Delsarte–Yudin and Cohn–Woo three-point bounds for 26 axes on ℝP⁵ with the image-screened repulsion 1/r − 1/√(r² + 0.25)

N = 26 undirected axes in ℝ⁶ act as classical particles. Two at an angle θ have the distance r = sin θ. The energy E sums 1/r − 1/√(r² + 0.25) over all 325 pairs, and E₀ is its minimum.

Bounds are rounded outwards (lower ones down, upper ones up). The percentages that pairs and triples leave or close come from the printed bounds.

Write 1/r − 1/√(r² + 0.25) as f(t), with t = cos²θ. The zonal polynomials of ℝP⁵ are P₁ = (6t − 1)/5, P₂ = (80t² − 48t + 3)/35, P₃ = (112t³ − 120t² + 30t − 1)/21, P₄ = (2304t⁴ − 3584t³ + 1680t² − 240t + 5)/165, … By the addition theorem, each structure factor S_k = 1 + (1/13) Σ_pairs P_k(t) is a sum of squares. For h = Σ c_k P_k,
E = 338 c₀ − 13 h(1) + Σ_pairs (f − h) + 13 Σ_(k≥1) c_k S_k,
so E₀ ≥ 338 c₀ − 13 h(1) if h ≤ f and c₁, c₂, … ≥ 0.

Where should h touch f? The uniform moments are ⟨t^j⟩ = 1/6, 1/16, 1/32, … If S₁ to S_m vanished, a particle's 25 partners would have Σ t^j = 26⟨t^j⟩ − 1 = 10/3, 5/8, −3/16, … up to j = m. Rule m, the Gauss or Radau quadrature for these sums, puts w partners at each root t of a polynomial. As f's derivatives are nonnegative, its Hermite interpolant there is an h ≤ f. Each has c_k ≥ 0, and proves E₀ ≥ 13 Σ w f. The last column is the rule's own 1 + Σ w P_(m+1)(t), which no real configuration can make negative. All entries are calculated from the unrounded t and w.
m | polynomial | t (w) | f(t) | lower bound | S_(m+1)
1 | 15t − 2 | 2/15 (25) | 0.1279 | 41.551 | −0.41
2 | t(16t − 3) | 0 (7.22), 3/16 (17.78) | 0.1056, 0.1393 | 42.0961 | 1.6
At m = 3, 40t² + 60t − 9 has a root outside (0, 1). Rule 2 has S₄ = 1.0, S₅ = 0.58, S₆ = 1.4, S₇ = 0.75, S₈ = 1.0, and nothing negative up to k = 14, so by duality those degrees add nothing.

For an explicit h of degree 2, round the nodes to 0, 0.2, 0.2 (doubled where h is tangent). Calculated unrounded and shown to 7 decimals, f's divided differences are
order 0: 0.1055728, 0.1421339, 0.1421339
order 1: 0.1828055, 0.2340569
order 2: 0.2562569
h = 0.1055728 + 0.1828055t + 0.2562569t(t − 0.2)
= 0.1055728 + 0.1315541t + 0.2562569t²
= 0.1435146 + 0.2377569 P₁ + 0.1121124 P₂.
Here f − h = t(t − 0.2)² f⁽³⁾(ξ)/6 ≥ 0, h(1) = 0.4933839 and E₀ ≥ 42.093.

Could real particles follow rule 2? Call its shells A, B. The polynomials ℓ_a = Σ ℓ_ak P_k that are 1 on shell a and 0 on the others are 0.1111 − 4.4444 P₁, 0.8889 + 4.4444 P₁. Sums of their products would be uniform averages, so a pair in shell c, at t, would carry 26 Σ ℓ_ak ℓ_bk P_k(t)/n_k − ℓ_a(1)δ_bc − ℓ_b(1)δ_ac triangles with the other sides a and b, where n_k = 1, 20 counts harmonics. The table uses the unrounded t and ℓ.
ab on c | Gram determinant (best signs) | count
AA on A | 1 | 3.852
AB on A | 0.813 | 2.37
BB on A | 0.625 | 15.407
AA on B | 0.813 | 0.963
AB on B | 0.625 | 6.259
BB on B | 0.6 | 10.519
The counts aren't all integers.

For three distinct particles x, y, z let u = x·y, v = x·z, p = y·z − uv and q = (1 − u²)(1 − v²). The zonal polynomials of the azimuths about x become Q₀ = 1, Q₁ = p, Q₂ = (5p² − q)/4, Q₃ = (7p³ − 3pq)/4, Q₄ = (21p⁴ − 14p²q + q²)/8, Q₅ = (33p⁵ − 30p³q + 5pq²)/8, … Averaged over triples, for i, j of the parity of k, M_k[i, j] = 24⟨u^i v^j Q_k⟩ + ⟨u^(i+j) (1 − u²)^k⟩ is positive semidefinite, by the same addition theorem, and the Gram determinant requires q ≥ p². A semidefinite program adds this up to total degree D, and interval arithmetic verifies its bound.
D | moments | nearest shells t (w) with w > 0.06, uncertified | lower bound | seconds
8 | 14 | 0 (7.2), 0.19 (17.8) | no gain | 0.2
12 | 33 | 0 (7.2), 0.19 (17.8) | no gain | 0.2
16 | 63 | 0 (7.2), 0.19 (17.8) | no gain | 0.7
20 | 107 | 0 (7.2), 0.19 (17.8) | no gain | 2.5

The best of 1000 numerical descents has, numerically, 17 kinds of site, with t from 1×10⁻⁵ to 0.299. Its verified energy gives 42.0961 ≤ E₀ ≤ 42.1526. Random positions average 50.755, so the correlation energy (the amount that the upper bound saves) is 8.602. Pairs alone leave 0.66% of the correlation energy. Triples close 0% of that at D = 8, 0% at D = 12, 0% at D = 16 and 0% at D = 20, leaving 0.66%.